Barta's bound for the XXZ model on a ring of 11 with third-neighbour bonds

For 11 spins 1/2, H = Σ (−SᵢˣSⱼˣ − SᵢʸSⱼʸ + 2 SᵢᶻSⱼᶻ) over 22 bonds: the path 1–2–…–11, 1–4, 1–9, 1–11, 2–5, 2–10, 3–6, 3–11, 4–7, 5–8, 6–9, 7–10, 8–11. Bound the lowest energy E with total Sᶻ = 1/2, and the step from E to the lowest energy with Sᶻ = 3/2.

Bounds are rounded outwards (lower ones down, upper ones up) unless marked “about”, and the stars' minima are rounded down. Errors and the step's range come from the printed bounds.

Every exchange element is −1/2, though the graph has odd loops, so E ≥ min Hψ/ψ for any ψ > 0 on the 462 configurations with 5 spins down. If a counts antiparallel bonds, ψ = 1 has Hψ/ψ = 11 − 1.5a. As a is at most 18 and averages 22×2×5×6/(11×10) = 12, −16 ≤ E ≤ −7.000.

Take ψ = tᵃ with t = 1.36. Exchanging an antiparallel bond's spins adds −½t^(the change in a) to the diagonal energy. The worst configuration at each a:
a | configurations | down spins of the worst | Hψ/ψ
18 | 11 | {1,3,5,7,9} | −7 − ½(2 + 4t⁻² + 6t⁻⁴ + 6t⁻⁶) ≥ −10.433
16 | 22 | {1,2,4,6,8} | −5 − ½(2t² + 1 + 4t⁻² + 7t⁻⁴ + 2t⁻⁶) ≥ −9.613
14 | 88 | {1,2,5,7,9} | −3 − ½(2t⁴ + 2 + 6t⁻² + 4t⁻⁴) ≥ −9.628
12 | 187 | {1,2,4,6,9} | −1 − ½(t⁶ + t⁴ + t² + 3 + 6t⁻²) ≥ −9.922
10 | 143 | {1,2,4,5,8} | 1 − ½(t⁶ + t⁴ + 5t² + 3) ≥ −9.999
8 | 11 | {1…5} | 3 − ½(2t⁶ + 2t⁴ + 4t²) ≥ −10.448
So E ≥ −10.448. Raising t worsens the row a = 8, and lowering it a = 18. Numerically, those values of a hold 0.046% and 54% of the true state's weight.

For comparison, a star of d bonds with Sᶻ = m has its lowest level at −Δ/4 − ½√((d+1)²/4 + (Δ² − 1)m²) if |m| ≤ (d − 1)/2, where Δ = 2 is the zz coupling. Its polarized states, at Δd/4, lie higher. H is half the sum of the stars of 4 bonds around every site, with the minima −0.5 − ½√(2.5² + 3×1.5²), so E ≥ ½(−11×2.303) = −12.6665.

The eigenvector certifies −9.81599 ≤ E ≤ −9.81598. Barta's and Rayleigh's bounds, each optimized, with parameters counted after symmetry and errors relative to that upper end:
  tᵃ (1 parameter): −10.435 (6.3%) and −9.730 (0.88%)
  a factor per bond and site (2 parameters): −10.403 (6.0%) and −9.736 (0.81%)
  + pairs at distance 2 (4 parameters): −10.223 (4.1%) and −9.751 (0.66%)
Rayleigh's best t is about 1.461, and at its unrounded value Barta's bound is about −15.5.

With 4 spins down, such functions give [−8.292, −7.724]. So by them alone the step lies between −8.292 + 9.751 = 1.459 and −7.724 + 10.223 = 2.499. That sector's eigenvector certifies [−7.78252, −7.78251], and the two eigenvectors narrow the difference to [2.03346, 2.03348].